Two-electron density-matrix bounds for triplet ethylenedione (OCCO), (10e, 10o)

The model geometry, chosen for the triplet, is linear, with these bond lengths in Å: C1–O1, C2–O2 1.19; C1–C2 1.29. H is the Coulomb Hamiltonian of 10 electrons in the 10 natural orbitals of a ³B₁g CASSCF/def2-SVP solution, with 9 inner orbitals (4 ag, 3 b₁u, 1 b₂u, 1 b₃u) kept full. This finite model is defined by its integrals in double precision, and its lower bounds say nothing about the continuum.

Orbitals (D2h labels; main atomic weights):
1 (b₁u): σ(C–O); O 2p 63%, C 2p 20%
2 (ag): σ(C–O, C–C); O 2p 64%, C 2p 27%
3 (b₂g), 4 (b₃g): π(C–O); O 2p 80%, C 2p 20%
5 (b₂u), 6 (b₃u): π*(C–O); O 2p 54%, C 2p 44%
7 (b₂g), 8 (b₃g): π*(C–O, C–C); C 2p 71%, O 2p 17%, non-valence 12%
9 (b₁u): σ*(C–O, C–C); C 2s 41%, O 2p 22%, non-valence 11%
10 (ag): σ*(C–O); C 2s 29%, C 2p 25%, O 2p 20%, non-valence 12%

The determinant Φ with occupations |2222110000⟩ and unpaired spins up lies at −225.1592 hartree. E is H's lowest triplet eigenvalue, in millihartree (mEh) from there, and −E will be called the correlation energy. How closely does each positivity condition bound E, and what does it forbid?

Energy bounds are rounded outwards (lower ones down, upper ones up). The gaps and percentages that follow come from the printed numbers, and are rounded down where marked ≥.

⟨H⟩ is linear in the one- and two-electron density matrices (the moments), so its minimum under conditions that every state obeys is a lower bound, here certified in interval arithmetic. The minimizing moments are called the optimum. With annihilators a, occupations n = a†a and their total N, ⟨B†B⟩ ≥ 0 for any linear combination B of monomials aa (D), a†a† (Q) or a†a (G). For aaa (T1) or a†aa (T2), the three-electron terms cancel in ⟨B†B + BB†⟩ ≥ 0. With S_z = S = 1, the sum rules are ⟨X(N↑ − 6)⟩ = ⟨X(N↓ − 4)⟩ = ⟨XS₊⟩ = 0 for X = 1 or a†a. They fix 15 ↑↑, 24 ↑↓ and 6 ↓↓ electron pairs, and 6, 24 and 15 hole pairs. The 1,048 distinct moments fill blocks of these sizes.
operators | Ag | B₁g | B₂g | B₃g | Au | B₁u | B₂u | B₃u
D, Q, ΔS_z = 0 | 18 | 10 | 12 | 12 | 8 | 16 | 12 | 12
D, Q, ΔS_z = ±1 | 4 | 5 | 6 | 6 | 4 | 8 | 6 | 6
G, ΔS_z = 0 | 36 | 20 | 24 | 24 | 16 | 32 | 24 | 24
G, ΔS_z = ±1 | 18 | 10 | 12 | 12 | 8 | 16 | 12 | 12
T1, ΔS_z = ±1/2 | 60 | 54 | 54 | 54 | 54 | 60 | 57 | 57
T1, ΔS_z = ±3/2 | 14 | 18 | 12 | 12 | 18 | 14 | 16 | 16
T2, ΔS_z = ±1/2 | 200 | 162 | 182 | 182 | 162 | 200 | 181 | 181
T2, ΔS_z = ±3/2 | 60 | 54 | 54 | 54 | 54 | 60 | 57 | 57

H couples Φ by V = 120 mEh to a function with occupations |2212111000⟩ that lies Δ = 889 above it, so those two alone reach about Δ/2 − √(V² + Δ²/4) = −16. Full CI (3,748 ³B₁g functions) gives a state Ψ with the leading weights |2222110000⟩ 0.927, |2212111000⟩ 0.0095, |2221110100⟩ 0.0095, |2211220000⟩ 0.0075, |2222001100⟩ 0.0041, |1122110011⟩ 0.0039 and occupations 1.983, 1.982, 1.961, 1.961, 1.006, 1.006, 0.033, 0.033, 0.019, 0.016. Ψ proves E ≤ −139.553 and is numerically exact, so a lower bound's gap to that is its own slack. Among cheaper upper bounds, CISD (125 functions) gives −130.9, CISDT (673 functions) gives −135.6 and CISDTQ (1,865 functions) gives −139.363, with excitations counted by orbital occupations.

In the ladder, Pauli caps each spin orbital at one electron. An eigenvalue is the least value of a condition's mean square over B with coefficients of norm 1, and the last column has those below −10⁻⁵ of the next two conditions, at each optimum.
conditions | E ≥ | gap | gap over −E | seconds | eigenvalues
D | −14203 | 14063.447 | 10077% | 1.3 | Q −4.0, G −21
D+Pauli | −8825 | 8685.447 | 6224% | 1.4 | Q −1.0, G −7.5
DQ | −1978 | 1838.447 | 1317% | 1.5 | G −2.9, T1 −0.50
DG | −155.36 | 15.807 | 11% | 2.1 | Q −0.011, T1 −0.0086
DQG | −151.66 | 12.107 | 8.7% | 2.5 | T1 −0.0046, T2 −0.0059
DQG+T1 | −145.21 | 5.657 | 4.1% | 5.4 | T2 −0.0025
DQG+T2 | −140.145 | 0.592 | 0.42% | 33 | –
DQG+T1+T2 | −140.145 | 0.592 | 0.42% | 37 | –

D alone lets orbital 2 [σ(C–O, C–C)] hold 4.58 electrons, and Pauli closes 38% of the D gap.

The D+Pauli optimum violates Q, for example on orbitals 5, 6 [π*(C–O)]. For B = a†₅↑a†₆↑, B†B = (1−n₅↑)(1−n₆↑) = 1 − n₅↑ − n₆↑ + n₅↑n₆↑ has the mean 0.005 in Ψ, but −0.999 in that optimum. In all, Q closes 79% of the D+Pauli gap. Imposing this inequality alone gives E ≥ −8734, or 1.3% of the gain from Q. All of Q on these 2 orbitals gives E ≥ −8509, or 4.6% of that gain.

The DQ optimum violates G, for example on orbitals 1 [σ(C–O)], 2 [σ(C–O, C–C)], 9 [σ*(C–O, C–C)] and 10 [σ*(C–O)]. Take B₁ = a†₁↑a₂↓ and B₂ = a†₉↑a₁₀↓.
rounded mean of | Ψ | DQ
B₁†B₁ = (1−n₁↑)n₂↓ = n₂↓ − n₁↑n₂↓ | 0.006 | −0.099
B₂†B₂ = (1−n₉↑)n₁₀↓ = n₁₀↓ − n₉↑n₁₀↓ | 0.005 | −0.146
B₁†B₂ = a†₂↓a₁↑a†₉↑a₁₀↓ = a†₂↓a†₉↑a₁₀↓a₁↑ | 0.002 | −1.108
The last column's −0.146 for B₂ is already impossible, and the cross term makes it worse. For B = B₁ + B₂, ⟨B†B⟩ = −0.099 − 0.146 − 2×1.108 = −2.461, against 0.015 in Ψ. In all, G closes 99.3% of the DQ gap. Imposing this 2×2 block alone gains next to nothing. All of G on these 4 orbitals gives E ≥ −1762, or 12% of the gain from G.

The DG optimum violates Q, for example on orbitals 5, 6 [π*(C–O)] and 7, 8 [π*(C–O, C–C)]. Take B₁ = a†₇↑a†₈↑ and B₂ = a†₅↑a†₆↑.
rounded mean of | Ψ | DG
B₁†B₁ = (1−n₇↑)(1−n₈↑) = 1 − n₇↑ − n₈↑ + n₇↑n₈↑ | 0.9579 | 0.9589
B₂†B₂ = (1−n₅↑)(1−n₆↑) = 1 − n₅↑ − n₆↑ + n₅↑n₆↑ | 0.0046 | 0.0054
B₁†B₂ = a₈↑a₇↑a†₅↑a†₆↑ = a†₅↑a†₆↑a₈↑a₇↑ | −0.0651 | −0.0910
In the last column the cross term's size exceeds the Cauchy–Schwarz limit √(0.9589×0.0054) = 0.0720. For B = B₁ + 8B₂, ⟨B†B⟩ = 0.9589 + 64×0.0054 − 16×0.0910 = −0.1515, against 0.2107 in Ψ. In all, Q closes 23% of the DG gap. Imposing this 2×2 block alone gives E ≥ −155.14, or 5.9% of the gain from Q. All of Q on these 4 orbitals gives E ≥ −154.76, or 16% of that gain.

The DQG optimum violates T1, for example on orbitals 1 [σ(C–O)], 2 [σ(C–O, C–C)] and 10 [σ*(C–O)]. For B = a₁₀↑a₂↑a₁↑ (braces are anticommutators), {B†, B} = n₁↑n₂↑n₁₀↑ + (1−n₁↑)(1−n₂↑)(1−n₁₀↑) = 1 − n₁↑ − n₂↑ − n₁₀↑ + n₁↑n₂↑ + n₁↑n₁₀↑ + n₂↑n₁₀↑ has the mean 0.0003 in Ψ, but −0.0012 in that optimum. In all, T1 closes 53% of the DQG gap. Imposing this inequality alone gives E ≥ −151.64, or 0.3% of the gain from T1. All of T1 on these 3 orbitals gives E ≥ −151.63, or 0.5% of that gain.

The DQG optimum violates T2, for example on orbitals 4 [π(C–O)] and 5, 6 [π*(C–O)]. Take B₁ = a†₅↑a₆↑a₄↓ and B₂ = a†₆↓a₅↓a₄↓.
rounded mean of | Ψ | DQG
{B₁†, B₁} = n₄↓(1−n₅↑)n₆↑ + (1−n₄↓)n₅↑(1−n₆↑) = n₅↑ − n₄↓n₅↑ + n₄↓n₆↑ − n₅↑n₆↑ | 0.0085 | 0.0053
{B₂†, B₂} = n₄↓n₅↓(1−n₆↓) + (1−n₄↓)(1−n₅↓)n₆↓ | 0.0008 | 0.0008
{B₁†, B₂} = [n₄↓ + (1−n₄↓)]a†₆↑a†₆↓a₅↓a₅↑ = a†₆↑a†₆↓a₅↓a₅↑ | −0.0008 | −0.0032
In the last column the cross term's size exceeds the Cauchy–Schwarz limit √(0.0053×0.0008) = 0.0021. For B = B₁ + 2B₂, ⟨B†B + BB†⟩ = 0.0053 + 4×0.0008 − 4×0.0032 = −0.0043, against 0.0085 in Ψ. In all, T2 closes 95% of the DQG gap. Imposing this 2×2 block alone gains next to nothing. All of T2 on these 3 orbitals gains next to nothing.

The DQG+T1 optimum violates T2, for example on orbitals 3 [π(C–O)], 5, 6 [π*(C–O)] and 7, 8 [π*(C–O, C–C)]. Take B₁ = a†₈↑a₆↑a₃↑ and B₂ = a†₅↑a₇↑a₃↑.
rounded mean of | Ψ | DQG+T1
{B₁†, B₁} = n₃↑n₆↑(1−n₈↑) + (1−n₃↑)(1−n₆↑)n₈↑ = n₈↑ + n₃↑n₆↑ − n₃↑n₈↑ − n₆↑n₈↑ | 0.95804 | 0.95567
{B₂†, B₂} = n₃↑(1−n₅↑)n₇↑ + (1−n₃↑)n₅↑(1−n₇↑) | 0.00514 | 0.00656
{B₁†, B₂} = [n₃↑ + (1−n₃↑)]a†₅↑a†₆↑a₈↑a₇↑ = a†₅↑a†₆↑a₈↑a₇↑ | −0.06510 | −0.07943
In the last column the cross term's size exceeds the Cauchy–Schwarz limit √(0.95567×0.00656) = 0.07918. For B = B₁ + 12B₂, ⟨B†B + BB†⟩ = 0.95567 + 144×0.00656 − 24×0.07943 = −0.00601, against 0.13580 in Ψ. In all, T2 closes 90% of the DQG+T1 gap. Imposing this 2×2 block alone gains next to nothing. All of T2 on these 5 orbitals gives E ≥ −145.19, or 0.4% of the gain from T2.

The optima's moments, here and above, are uncertified. In this selection, n with no arrow counts both spins, and S is an orbital's spin.
rounded mean of | Ψ | DQG+T1+T2 | DQG+T1 | DQG | DQ
n₁ | 1.983 | 1.983 | 1.982 | 1.981 | 1.052
n₂ | 1.982 | 1.981 | 1.979 | 1.978 | 1.044
n₃, n₄ | 1.961 | 1.960 | 1.957 | 1.955 | 1.209
n₅, n₆ | 1.006 | 1.007 | 1.008 | 1.007 | 1.021
n₇, n₈ | 0.033 | 0.033 | 0.036 | 0.037 | 0.770
n₉ | 0.019 | 0.019 | 0.021 | 0.024 | 0.965
n₁₀ | 0.016 | 0.016 | 0.017 | 0.018 | 0.939
a†₇↑a†₇↓a₃↓a₃↑ | −0.048 | −0.048 | −0.050 | −0.056 | −0.059
a†₉↑a†₉↓a₁↓a₁↑ | −0.034 | −0.034 | −0.032 | −0.025 | −0.006
a†₉↑a†₉↓a₂↓a₂↑ | −0.033 | −0.034 | −0.035 | −0.034 | 0.011
S₅·S₆ | 0.238 | 0.238 | 0.237 | 0.236 | 0.003
S₅·S₈ | −0.006 | −0.006 | −0.005 | −0.006 | 0.308

So −140.145 ≤ E ≤ −139.553. CISD provably holds at least 130.9/151.66 ≥ 86.3% of the correlation energy by DQG, and 130.9/140.145 ≥ 93.4% by DQG+T1+T2.